Is there a complete gap above band 2 of a hexagonal lattice with space group P6₃/mmc?

An atom in the infinite continuum has H = −∇² + V with

V = −2.5 [sin x − sin y − sin(x − y)] sin z.

The coordinates are the phases bᵢ·r of the cell's reciprocal basis, so ∇² = ∂x² + ∂x∂y + ∂y² + 1.5∂z², with energies in units of ħ²b₁²/2m. Reciprocal vectors G = (h, j, l) have integer entries, and |G|² = h² + hj + j² + 1.5l². Bound Δ = min E₃(k) − max E₂(k), over the whole Brillouin zone of the primitive cell.

Bounds are rounded outwards (lower ones down, upper ones up), and squared distances are rounded up. Percentages and bounds on Δ come from the printed numbers, unless marked “before rounding” or “by slope”.

Term by term V ≥ −(2.5×3) = −7.5, and subdividing the cell proves V ≥ v = −6.5. Treated as separate oscillators (uncertified), the wells give Δ ≈ 2.6.

well at (in units of π) | per primitive cell | V | curvatures κ | quanta √(2κ) | lowest level
(2/3, 4/3, 1/2) | 2 | −6.50 | 3.25, 3.25, 9.74 | 2.55, 2.55, 4.41 | −1.75

Symmetry and time reversal leave 1/24 of the zone, a polyhedron with corners Γ = (0, 0, 0), M = (1/2, 0, 0), K = (1/3, 1/3, 0), A = (0, 0, 1/2), L = (1/2, 0, 1/2) and H = (1/3, 1/3, 1/2), where |k|² ≤ 17/24. Plane waves up to a cutoff give upper bounds. On the rest H(k) ≥ d(G) = (|G| − |k|max)² − 6.5. If every d exceeds −0.2, subtracting Σ V|G⟩⟨G|V/(d + 0.2) over them (Schur) gives a lower matrix, whose levels below −0.2 are lower bounds at every k. Where a coarse search puts the edges, the two matrices give:

G² up to | waves | least d | E₂ at Γ | E₃ at K
3 | 27 | (√4 − 0.842)² − 6.5 ≈ −5.2 | ≤ −1.41, no lower bound | ≤ 0.15, no lower bound
6 | 59 | (√7 − 0.842)² − 6.5 ≈ −3.2 | ≤ −1.85, no lower bound | ≤ −0.30, no lower bound
10.5 | 149 | (√12 − 0.842)² − 6.5 ≈ 0.4 | [−2.42, −2.17] | [−0.89, −0.46]
16.5 | 271 | (√17.5 − 0.842)² − 6.5 ≈ 4.7 | [−2.2081, −2.2021] | [−0.5026, −0.4933]
22.5 | 451 | (√24 − 0.842)² − 6.5 ≈ 10.0 | [−2.20427, −2.20354] | [−0.49658, −0.49605]

With 451 waves, the symmetry points and corners show that Δ ≤ −0.49 + 2.21 = 1.72:

k | levels for V = 0 | lower bands, roughly | E₂ | E₃
Γ | 0, 1 (×6) | −2.3 | [−2.21, −2.20] | [−0.37, −0.36]
M | 1/4 (×2), 3/4 (×2) | −2.2 | [−2.23, −2.22] | [−0.45, −0.44]
K | 1/3 (×3) | −2.2 | [−2.24, −2.23] | [−0.50, −0.49]
A | 3/8 (×2), 11/8 (×12) | −2.2 | [−2.24, −2.22] | [−0.31, −0.30]
L | 5/8 (×4) | −2.2 | [−2.24, −2.22] | [−0.35, −0.34]
H | 17/24 (×6) | −2.2 | [−2.24, −2.22] | [−0.35, −0.33]

In between, use that H(k) − |k|² is affine in k. Cut the domain into eight cells and freeze the two lowest states of each centre. Their top Ritz value is at least E₂ and convex in k, so the corners prove E₂ ≤ −2.05:

corners (worst 6 cells) | top Ritz value there
(1/6, 1/6, 1/4), M, L, H | −2.17, −2.05, −2.15, −2.13
(1/6, 1/6, 1/4), M, K, H | −2.17, −2.13, −2.16, −2.06
Γ, M, K, (1/6, 1/6, 1/4) | −2.07, −2.16, −2.15, −2.15
Γ, A, (1/4, 0, 1/4), (1/6, 1/6, 1/4) | −2.08, −2.11, −2.19, −2.18
(1/4, 0, 1/4), M, L, (1/6, 1/6, 1/4) | −2.19, −2.10, −2.11, −2.18
(1/6, 1/6, 1/4), A, L, H | −2.15, −2.10, −2.17, −2.15

For E₃, cut the domain afresh, and in each cell add to the lower matrix a large multiple of the projector on the centre's two lowest states. That has rank two, so the least eigenvalue μ is still at most E₃. For any point c, μ − |k − c|² is concave in k, so its least value at the corners bounds the whole cell. With rounded entries this gives E₃ ≥ −0.60:

corners (worst 6 cells) | μ there | c | squared distance to c | least difference
Γ, A, L, (1/6, 1/6, 1/4) | −0.41, −0.35, −0.46, −0.42 | (0.27, 0, 0.27) | 0.19, 0.16, 0.14, 0.03 | −0.60
(1/6, 1/6, 1/4), M, K, H | −0.43, −0.47, −0.51, −0.36 | (0.38, 0.25, 0.15) | 0.09, 0.09, 0.04, 0.19 | −0.56
(1/6, 1/6, 1/4), M, L, H | −0.43, −0.46, −0.36, −0.38 | (0.43, 0.14, 0.21) | 0.07, 0.09, 0.15, 0.16 | −0.55
Γ, M, (1/4, 0, 1/4), (1/6, 1/6, 1/4) | −0.44, −0.51, −0.39, −0.42 | (0.32, 0, 0) | 0.11, 0.04, 0.10, 0.12 | −0.55
Γ, M, (1/6, 1/6, 0), (1/6, 1/6, 1/4) | −0.44, −0.51, −0.45, −0.41 | (0.32, 0, 0) | 0.11, 0.04, 0.03, 0.12 | −0.55
(1/6, 1/6, 0), M, K, (1/6, 1/6, 1/4) | −0.45, −0.47, −0.52, −0.42 | (0.32, 0.27, 0.05) | 0.06, 0.07, 0.01, 0.12 | −0.54

Conversely, E₂ ≥ −2.20427 at Γ and E₃ ≤ −0.49605 at K, so Δ ≤ 1.70822. The slack is the distance to that, as a share of its size. Now bisect the worst cell repeatedly, each half keeping its parent's bound if that is better. Here the corner values and distances aren't rounded. For comparison, the last column uses only that √(E + 6.5) has slope at most 1 in k, with at least as many cells.

cells | max E₂ ≤ | min E₃ ≥ | Δ ≥ | slack | time | Δ ≥, by slope
3 + 3 | −1.91 | −0.65 | 1.26 | 26% | 0.4 s | −2.94
8 + 8 | −2.05 | −0.59 | 1.46 | 15% | 1.3 s | −1.89
40 + 40 | −2.163 | −0.504 | 1.659 | 2.9% | 6.7 s | −0.36
200 + 200 | −2.1987 | −0.4966 | 1.7021 | 0.36% | 35 s | 0.65

So 1.7021 ≤ Δ ≤ 1.70822, and the gap is complete. Before rounding, the cutoff's uncertainty in the two levels behind the upper bound makes up 21% of this interval. Discarding the cells whose bounds rule them out puts the minimum within 0.053 of K, up to symmetry. The oscillator estimate is about 1.5 times the gap.

The same proof at other depths gives:

V scaled by | max E₂ | min E₃ | Δ
0.25 | [0.52, 0.53] | [0.30, 0.31] | [−0.23, −0.21]
0.5 | [−0.28, −0.27] | [0.19, 0.20] | [0.46, 0.48]
0.75 | [−1.20, −1.19] | [−0.06, −0.04] | [1.13, 1.16]
1 | [−2.20427, −2.1987] | [−0.4966, −0.49605] | [1.7021, 1.70822]

The gap opens between 0.25 and 0.5 times this depth.